Blume–Capel model on the ABC-stacked triangular lattice, with J₁, J₂ and D

The infinite ABC-stacked triangular lattice consists of the integer points (x, y, z) with x − y ≡ z mod 3, with metric R² = x² + xy + y² + 4z². Each site has a spin S = 0 or ±1, and H = Σ J SᵢSⱼ + Σ D Sᵢ², counting each pair once, with couplings labelled by symmetry class.

class | R² | example | pairs per site
1 | 3 | (0,0,0) to (1,1,0) | 3
2 | 5 | (0,0,0) to (1,0,1) | 3

Bound the ground-state energy per site, E₀, for (J₁, J₂, D) = (2, 1, 2), (5, 1, 6), (3, −1, 1) and (2, 1, 4).

With spatial averages Q = ⟨S²⟩ and C = ⟨SᵢSⱼ⟩, the energy per site is E = 3J₁C₁ + 3J₂C₂ + DQ. An inequality that holds in every state of a small cluster can be averaged over all the cluster's symmetry images. That makes it a linear constraint on these moments in any configuration, periodic or not. Below, a, b, c, … are the values on a cluster's sites, in order, and brackets give the classes of their pairs. Each step adds a constraint that the last optimum violates, and minimizes E again. The steps were picked from a wider search, with the final certificate known.

For (2, 1, 2), E = 2Q + 6C₁ + 3C₂. Term by term, E ≥ −9 at the moments (Q, C₁, C₂) = (0, −1, −1).
On the pair a (0,0,0), b (1,0,1) [in class 2], a² + b² + 2ab ≥ 0 in all 3² states, so L₁ = Q + C₂ ≥ 0. It was −1 at the last optimum; now linear programming gives E ≥ −7 at (1, −1, −1).
On the equilateral triangle a (2,−1,0), b (0,0,0), c (1,1,0) [all pairs in class 1], ab + ac + bc ≥ −1 in all 3³ states, so L₂ = 1 + 3C₁ ≥ 0. It was −2; now E ≥ −3 at (1, −1/3, −1).
On (0,0,0), (1,1,0), (1,0,1) [ab in class 1; ac, bc in 2], a² + b² + 2c² + 2ab + 3ac + 3bc ≥ 0 in all 3³ states, so L₃ = 2Q + C₁ + 3C₂ ≥ 0. It was −4/3; now E ≥ −5/3 at (0, −1/3, 1/9).
On the tetrahedron a (2,−1,0), b (0,0,0), c (1,1,0), d (1,0,1) [ab, ac, bc in 1; ad, bd, cd in 2], a² + b² + c² + 2ab + 2ac + ad + 2bc + bd + cd ≥ 0 in all 3⁴ states, so L₄ = Q + 2C₁ + C₂ ≥ 0. It was −5/9; now E ≥ −1 at (1, −1/3, −1/3).
The certificate is E + 1 = 3L₄ + (1 − Q), in which no term is negative. From above, a search of periodic cells suggests S = −1 where y ≡ 0 mod 2; otherwise S = +1 (2-site cell). Per cell SᵢSⱼ sums to −2 over 6 and −2 over 6 pairs, which matches the optimum, so E₀ = −1.
Relative to the ordering energy (a uniformly random configuration’s energy minus this one’s), 4/3 + 1 = 7/3, the gap went 343%, 257%, 86%, 29%, 0, and dropping one constraint reopens it to 29% (L₄). For general couplings the multipliers are J₁ − 2J₂ on L₂, 3J₂ on L₄ and 3J₂ − D on (1 − Q). Varying D alone, the proof holds for D ≤ 3. Above 3 the structure is beaten by S = 0 everywhere, with moments (0, 0, 0).

For (5, 1, 6), E = 6Q + 15C₁ + 3C₂. With L₁ to L₄, E ≥ −3 at (0, −1/3, 2/3).
On (0,0,0), (1,1,0) [in class 1], a² + b² + 2ab ≥ 0 in all 3² states, so L₅ = Q + C₁ ≥ 0. It was −1/3; now E ≥ −2 at (1/3, −1/3, 1/3).
On the sites of L₂, a² + b² + c² + 2ab + 2ac + 2bc ≥ 0 in all 3³ states, so L₆ = Q + 2C₁ ≥ 0. It was −1/3; now E ≥ −1 at (2/3, −1/3, 0).
The certificate is E + 1 = L₂ + 3L₄ + 3L₆. Take S = −1 where y ≡ 0 mod 3; S = +1 for 1; otherwise S = 0 (3-site cell). Per cell SᵢSⱼ sums to −3 over 9 and 0 over 9 pairs, which matches the optimum, so E₀ = −1.
Relative to the ordering energy, 4 + 1 = 5, the gap went 40%, 20%, 0, and dropping one constraint reopens it to 10% (L₂), 20% (L₄) or 20% (L₆). As Q = 2/3 − (2/3)L₂ + L₆, any configuration within ε of E₀ has 2/3 − (2/3)ε ≤ Q ≤ 2/3 + (1/3)ε.

For (3, −1, 1), E = Q + 9C₁ − 3C₂. With L₁ to L₆, E ≥ −16/3 at (2/3, −1/3, 1).
On the sites of L₁, the integer N = a−b has ⟨N⟩ = 0 and ⟨N²⟩ = 2Q − 2C₂, so N(N−1) ≥ 0 gives L₇ = Q − C₂ ≥ 0. It was −1/3; now E ≥ −5 at (1, −1/3, 1).
On the sites of L₃, (a+b−2c)(a+b−2c−1) ≥ 0 gives L₈ = 3Q + C₁ − 4C₂ ≥ 0. It was −4/3; now E ≥ −4 at (1, −1/3, 2/3).
On the sites of L₃, ab − ac − bc ≥ −1 in all 3³ states, so L₉ = 1 + C₁ − 2C₂ ≥ 0. It was −2/3; now E ≥ −10/3 at (2/3, −1/3, 1/3).
On the sites of L₄, a² + b² + c² + 2ab + 2ac − ad + 2bc − bd − cd ≥ 0 in all 3⁴ states, so L₁₀ = Q + 2C₁ − C₂ ≥ 0. It was −1/3; now E ≥ −3 at (1, −1/3, 1/3).
The certificate is E + 3 = L₂ + 3L₁₀ + 2(1 − Q). Take S = −1 where x + z ≡ 0 mod 2; otherwise S = +1 (2-site cell). Per cell SᵢSⱼ sums to −2 over 6 and 2 over 6 pairs, which matches the optimum, so E₀ = −3.
Relative to the ordering energy, 2/3 + 3 = 11/3, the gap went 64%, 55%, 27%, 9.1%, 0, and dropping one constraint reopens it to 14% (L₂) or 9.1% (L₁₀). The simpler choice of S = 0 everywhere has moments (0, 0, 0), so the certificate's nonzero terms are L₂ = 1 and 1 − Q = 1, and it lies 1 + 2·1 = 3 above the lower bound.

For (2, 1, 4), E = 4Q + 6C₁ + 3C₂. With L₁ to L₁₀, E ≥ 0 at (0, 0, 0).
The certificate is E = 3L₄ + Q. Take S = 0 everywhere. Per cell SᵢSⱼ sums to 0 over 3 and 0 over 3 pairs, which matches the optimum, so E₀ = 0.
Relative to the ordering energy, 8/3, dropping one constraint reopens the gap to 13% (L₄). For general couplings the multipliers are (4J₁ + J₂)/3 on L₄, (J₁ − 2J₂)/3 on L₈ and (5J₂ + 3D − 7J₁)/3 on Q. Varying J₂ alone, the proof holds for 2/5 ≤ J₂ ≤ 1.

The searches whose results were kept took 0.05 s, with candidate clusters and inequalities already listed.